A particle in a floor plan of 16 rectangles

· A B · · ·
· C D E · ·
F G H I J K
L M N O · ·
· · · P · ·

The columns are 1, 2, 3, 2, 1 and 4 wide, and the rows, from the top, 2, 3, 2, 4 and 2 high. Bound the lowest eigenvalue λ of the continuum −∇² in the lettered region, with ψ = 0 on its walls. Which shared edges matter most to the lower bound?

Bounds are rounded outwards (lower ones down, upper ones up). Gaps and losses come from the printed bounds.

Enlarging the region lowers λ, so the enclosing 13×13 box gives λ ≥ π²(1/169 + 1/169) ≥ 0.1168. Rounding it into a disc of the same area 93 also lowers it (Faber–Krahn), so λ ≥ 2.4048²π/93 ≥ 0.1953. Along a wall-to-wall chord of length ℓ, the kinetic energy is at least π²/ℓ² per unit probability. Summed over the axis-parallel chords through a point, 1/ℓ² is 1/169 + 1/121 = 290/20449 in G, H and I; 1/121 + 1/64 = 185/7744 in M, N and O; 1/121 + 1/49 = 170/5929 in C, D and E; 1/169 + 1/36 = 205/6084 in F; 1/64 + 1/36 = 25/576 in L; 1/121 + 1/25 = 146/3025 in A and B; and no less in J, K and P. So λ ≥ 290π²/20449 ≥ 0.1399.

The inscribed 7×9 rectangle CDEGHIMNO gives λ ≤ 130π²/3969 ≤ 0.3233. A better trial state mixes the normalized ground states of three rectangles, each extended by zero: u₁ on CDEGHIMNO (7×9, level 0.3233), u₂ on FGHILMNO (8×6, level 0.4284) and u₃ on ABCDGHMN (5×11, level 0.4764). Where they overlap, (∫uᵢuⱼ, ∫∇uᵢ·∇uⱼ) is (0.787, 0.218) for u₁u₂; (0.808, 0.229) for u₁u₃; (0.596, 0.141) for u₂u₃. These are rounded to the safe side, and ψ = 10u₁ + 3u₂ + 2u₃ has ∫ψ² ≥ 199.692 and ∫|∇ψ|² ≤ 62.0232, so λ ≤ 0.3106.

Hersch's method gives each shared edge its own number p, and adds p∫ψ² over that edge to the energy on one side and −p∫ψ² on the other, which changes nothing in total. Each rectangle then separates into intervals with these Robin coefficients at their ends (∞ at walls), and λ is at least the lowest rectangle's level. The table gives each interval's two coefficients and its ground state, with rounded constants and coordinates measured within the rectangle, and adds up the exact levels, each rounded down.

rectangle | x ends: ground state | y ends: ground state | level ≥
A | (∞, −0.4): sin(0.380x) | (−0.42, ∞): sin(0.341(2−y)) | 0.1441 + 0.1162 = 0.2603
B | (0.4, ∞): sin(0.697(3−x)) | (−0.64, ∞): sinh(0.471(2−y)) | 0.4861 − 0.2222 = 0.2639
C | (∞, −0.28): sin(0.550x) | (−0.25, 0.42): sinh(0.204(3−y) + 0.53) | 0.3024 − 0.0415 = 0.2609
D | (0.28, 0.41): cos(0.439x − 0.57) | (−0.12, 0.64): sin(0.250(3−y) + 0.37) | 0.1930 + 0.0626 = 0.2556
E | (−0.41, ∞): sin(0.361(2−x)) | (−0.19, ∞): sin(0.363(3−y)) | 0.1302 + 0.1316 = 0.2618
F | (∞, −1.16): sinh(0.704x) | (0.15, ∞): sin(0.871(2−y)) | −0.4957 + 0.7581 = 0.2624
G | (1.16, −0.23): sin(0.348x + 0.29) | (0.05, 0.25): cos(0.367y − 0.14) | 0.1207 + 0.1345 = 0.2552
H | (0.23, 0.31): cos(0.396x − 0.53) | (0.08, 0.12): cos(0.310y − 0.25) | 0.1571 + 0.0964 = 0.2535
I | (−0.31, 1.48): sin(0.265(2−x) + 0.18) | (0.21, 0.19): cos(0.433y − 0.45) | 0.0703 + 0.1872 = 0.2575
J | (−1.48, 1.48): exp(−1.48x) | (∞, ∞): sin(πy/2) | −2.1904 + 2.4674 = 0.2770
K | (−1.48, ∞): sinh(1.48(4−x)) | (∞, ∞): sin(πy/2) | −2.1904 + 2.4674 = 0.2770
L | (∞, −0.93): sin(0.455x) | (∞, −0.15): sin(0.263y) | 0.2070 + 0.0692 = 0.2762
M | (0.93, −0.19): sin(0.358x + 0.37) | (∞, −0.05): sin(0.358y) | 0.1279 + 0.1281 = 0.2560
N | (0.19, 0.32): cos(0.384x − 0.46) | (∞, −0.08): sin(0.334y) | 0.1477 + 0.1114 = 0.2591
O | (−0.32, ∞): sin(0.501(2−x)) | (1.49, −0.21): sin(0.0512y + 0.034) | 0.2513 + 0.0026 = 0.2539
P | (∞, ∞): sin(πx/2) | (∞, −1.49): sinh(1.48y) | 2.4674 − 2.1966 = 0.2708

Hence λ ≥ 0.2535, set by H. Subdividing tightens this. Each row below uses the optimal p on its grid for the lower bound, and Rayleigh–Ritz with piecewise biquadratic functions for the upper one. Graded parts grow as 1:3:5:… from both ends.

parts per side | numbers p | functions | lower | upper | gap/upper | time
1 | 21 | 43 | 0.2566 | 0.2686 | 4.5% | 9 ms
2 equal | 106 | 213 | 0.2601 | 0.2671 | 2.6% | 30 ms
4 equal | 468 | 937 | 0.2630 | 0.2664 | 1.3% | 50 ms
8 equal | 1960 | 3921 | 0.2646 | 0.2662 | 0.60% | 0.2 s
8 graded | 1960 | 3921 | 0.26530 | 0.26603 | 0.27% | 0.2 s
16 graded | 8016 | 16033 | 0.26579 | 0.26601 | 0.083% | 1.1 s

The certificate's 0.2535 closes 82% of the gap between Faber–Krahn's 0.1953 and the upper bound 0.26601.

The undivided rectangles give 0.2566 with optimal p. Here one edge at a time is held at p = 0, a plain Neumann cut, and the others are re-optimized.

edge | size of its best p | λ ≥ | loss
L–M | 0.94 | 0.2287 | 0.0279
B–D | 0.65 | 0.2304 | 0.0262
F–G | 1.16 | 0.2305 | 0.0261
D–E | 0.41 | 0.2325 | 0.0241
I–J | 1.49 | 0.2352 | 0.0214
N–O | 0.32 | 0.2376 | 0.0190
H–I | 0.31 | 0.2392 | 0.0174
C–D | 0.29 | 0.2405 | 0.0161
G–H | 0.23 | 0.2445 | 0.0121
M–N | 0.19 | 0.2462 | 0.0104
D–H | 0.12 | 0.2479 | 0.0087
C–G | 0.25 | 0.2517 | 0.0049
H–N | 0.08 | 0.2519 | 0.0047
I–O | 0.21 | 0.2536 | 0.0030

No other edge costs more than the last row. The largest p, 1.49 at O–P (tied with two others), isn't the most needed: its two rectangles hold 3.8% of the best trial state, and those of L–M hold 8.2%.